Local-energy lower bounds in the ¹S sector of charges −1, −1, +5 with masses 1, 1, 0.5

Particles 1, 2 and 3 have charges −1, −1, +5 and masses 1, 1, 0.5, and move in continuous space. The first two are identical, with spin ½. With ħ = 1,
H = p₁²/2 + p₂²/2 + p₃² − 5/r₁ − 5/r₂ + 1/r₁₂,
where r₁ and r₂ are measured from particle 3 and p₃ = −p₁ − p₂.
The ¹S sector has L = 0, even parity and symmetry in the positions of 1 and 2. Its continuum starts at E∞ = −25/6, the 1s energy of the pair (1, 3), whose reduced mass is 1/3. Bound the bottom E₁ of its spectrum from below without knowing any higher level, with gaps relative to the binding energy B = E∞ − E₁.

Bounds and the final range are rounded outwards (lower ends down, upper ends up). Gaps come from the printed numbers.

Barta's inequality. Take φ = exp(−S), which needn't be normalizable. Writing ψ = φf gives ⟨H⟩ = ∫ |φ|² Σᵢ|∇ᵢf|²/(2mᵢ) + ⟨Hφ/φ⟩, so E₁ is at least the infimum of the local energy Hφ/φ = V + Σᵢ(ΔᵢS − |∇ᵢS|²)/(2mᵢ). The poles of the potential V cancel if S's slope in each distance is exactly that pair's reduced mass times its attraction, here (1/3) × 5 and −0.5 × 1. That gives S₀ = (5/3)r₁ + (5/3)r₂ − 0.5r₁₂ and, with θᵢ the angle at particle i,
Hφ/φ = −103/12 + (5/6) cos θ₁ + (5/6) cos θ₂ − (50/9) cos θ₃.
This is least on a straight line, since a stationary triangle would need all three cosines' coefficients to share a strict sign. With particle 1, 2 or 3 in the middle it is −509/36, −509/36 or −49/36, so E₁ ≥ −509/36. Dropping the repulsion and p₃² gives −25, which is worse. From above, 154 Hylleraas terms give E₁ ≤ −7.9621, which sets the scale B ≈ 3.795.

Cubic corrections. Take S = S₀ + P/(ℓ² + r₁² + r₂²) with ℓ = 2, where the cubic P leaves those slopes unchanged wherever two particles meet. Hφ/φ is concave in P, so the best P solves a convex problem. Its terms were dropped one at a time, always the one least missed on a sample of triangles. The table admits them in the reverse order, and gives the best bound so far:
term added | E₁ ≥ | gap/B
r₁₂² | −509/36 | 1.6
(r₁³ + r₂³) | −11.16 | 0.84
(r₁ + r₂)(r₁r₂ − r₁₂²) | −11 | 0.80
[r₁r₂(r₁ + r₂ − r₁₂) + r₁₂(r₁² + r₂²)/2] | −10.94 | 0.78
r₁₂³ | −10.05 | 0.55
(r₁² + r₂²) | −9.94 | 0.52
With all the terms, ℓ = 0.4 gives −10.85, ℓ = 0.9 gives −10.03 and ℓ = 5 gives −11.26.

Certificates. Clearing denominators turns Hφ/φ − E into a polynomial of degree 11, and its Bernstein coefficients are checked to be nonnegative on boxes of size and shape that cover all triangles, however large. With P's coefficients rounded, which can cost a little,
P = 2.7r₁₂² − 0.61(r₁³ + r₂³) proves E₁ ≥ −11.19;
P = 0.24(r₁² + r₂²) + 2.87r₁₂² − 1.04(r₁³ + r₂³) − 0.676r₁₂³ − 0.851(r₁ + r₂)(r₁r₂ − r₁₂²) + 1.34[r₁r₂(r₁ + r₂ − r₁₂) + r₁₂(r₁² + r₂²)/2] proves E₁ ≥ −9.95. On a few triangles, the local energy of S₀ compares as follows with that for the last P, whose three parts use the unrounded slopes:
r₁, r₂, r₁₂ | Hφ/φ for S₀ | S's three slopes | V | terms linear in S | quadratic term | Hφ/φ
0.7, 1.4, 1.4 | −9.0 | 1.63, 1.06, 0.956 | −10.0 | 9.6 | −8.7 | −9.1
0.7, 1.4, 2.1 | −1.4 | 1.61, 0.997, 1.20 | −10.2 | 8.1 | −6.7 | −8.8
0.7, 3.5, 2.8 | −14.1 | 1.80, 0.329, 1.02 | −8.2 | 9.0 | −5.7 | −4.9
1.4, 7, 7 | −8.2 | 1.89, 0.393, 0.626 | −4.1 | 4.4 | −6.5 | −6.2
2.8, 3.5, 0.7 | −14.1 | 1.62, 1.09, −0.0493 | −1.8 | 2.8 | −9.3 | −8.3
4.2, 5.6, 7 | −7.4 | 1.36, 0.740, 0.611 | −1.94 | 0.88 | −4.81 | −5.87

What holds the cubic bound down at ℓ = 2. The dual optimum (uncertified) is a distribution over the triangles where Hφ/φ is least, here with r₁ ≤ r₂. Each row merges nearby triangles and shows the heaviest:
weight | r₁, r₂, r₁₂
49% | 0.476, 0.476, ≈ 0 (flat)
37% | 1.16, 1.19, 2.00
11% | infinitely large, as ≈ 0 : 1.00 : 1.00 (flat)
3% | infinitely large, as 1.00 : 1.00 : ≈ 0 (flat)
< 1% | all others

Higher degrees. Take S = S₀ + P/(ℓ² + r₁² + r₂²)ⁿ, with P of degree 2n + 1 and ℓ from a coarse scan:
n | coefficients | ℓ | E₁ ≥ | gap/B | seconds
1 | 6 | 2 | −9.94 | 0.52 | 0.3
2 | 23 | 1 | −8.245 | 0.075 | 2
3 | 55 | 0.9 | −8.0148 | 0.014 | 6
4 | 106 | 0.9 | −7.9723 | 0.0027 | 30
So −7.9723 ≤ E₁ ≤ −7.9621. The binding energy lies between 3.7954 and 3.8057.